A waveguide of width 4 with one bulge

x | 0 | 2 | 4 | 6 | 8 | 14 | 16 | 19
ceiling | 4 | 2 | 4 | 4 | 3 | 2 | 5 | 4
floor | 0 | 0 | 0 | 0 | 0 | 0 | 0 | 0

Two hard walls run straight between these heights, and level beyond them. Bound the eigenvalues λₙ of −∇² below the continuum.

Bounds are rounded outwards (lower ones down, upper ones up).

The continuum's edge is π²/16 = 0.6168503. A cross-section of width w costs at least V = π²/w², so the lowest level of −f″ + Vf is a lower bound. Trial states f(x) times the local transverse ground state instead see W = V + (π²(a² + ab + b²)/3 + (a − b)²/4)/w², where a and b are the floor's and ceiling's slopes. So every level of −f″ + Wf is an upper bound (Born–Huang).

x | w | a, b | Ww²
0 to 2 | 4 to 2 | 0, −1 | 4π²/3 + 1/4 = 13.41
2 to 4 | 2 to 4 | 0, 1 | 4π²/3 + 1/4 = 13.41
4 to 6 | 4 | 0, 0 | π² = 9.870
6 to 8 | 4 to 3 | 0, −1/2 | 13π²/12 + 1/16 = 10.75
8 to 14 | 3 to 2 | 0, −1/6 | 109π²/108 + 1/144 = 9.968
14 to 16 | 2 to 5 | 0, 3/2 | 7π²/4 + 9/16 = 17.83
16 to 19 | 5 to 4 | 0, −1/3 | 28π²/27 + 1/36 = 10.26

At the energy edge − κ², the solution that decays on the left starts with f′/f = κ. By Sturm, a level lies lower exactly if f has a node or ends with f′/f < −κ. In unit steps, integrate with each step's least V at κ = 0.18, and with its largest W at κ = 0. The integration carries unrounded values.

to x | w there | least V | f′/f | largest W | f′/f
1 | 3 | 0.617 | 0.180 | 1.490 | 0.685
2 | 2 | 1.097 | 0.537 | 3.352 | 1.605
3 | 3 | 1.097 | 0.668 | 3.352 | 1.652
4 | 4 | 0.617 | 0.422 | 1.490 | 1.018
5 | 4 | 0.617 | 0.320 | 0.617 | 0.504
6 | 4 | 0.617 | 0.267 | 0.617 | 0.335
7 | 7/2 | 0.617 | 0.237 | 0.878 | 0.440
8 | 3 | 0.806 | 0.363 | 1.195 | 0.676
9 | 17/6 | 1.097 | 0.612 | 1.242 | 0.766
10 | 8/3 | 1.229 | 0.761 | 1.402 | 0.864
11 | 5/2 | 1.388 | 0.872 | 1.595 | 0.971
12 | 7/3 | 1.579 | 0.979 | 1.831 | 1.087
13 | 13/6 | 1.813 | 1.093 | 2.123 | 1.215
14 | 2 | 2.102 | 1.220 | 2.492 | 1.359
15 | 7/2 | 0.806 | 0.667 | 4.459 | 1.946
16 | 5 | 0.395 | 0.271 | 1.456 | 1.028
17 | 14/3 | 0.395 | 0.053 | 0.471 | 0.420
18 | 13/3 | 0.453 | −0.080 | 0.547 | 0.244
19 | 4 | 0.526 | −0.152 | 0.641 | 0.216

The first ends above −0.18 with no node, so no level is below 0.5844. The second fails to show binding. These and finer steps give these levels, where with V only the first is a bound:

step | levels with V | with W
1 | 0.5882 | unbound
1/4 | 0.61055 | unbound
1/32 | 0.61480 | unbound

Neumann cuts at x = 0 and 19 leave level 1 at or above 0.6419, so no level lies below the edge. The stepped V also has one spurious level.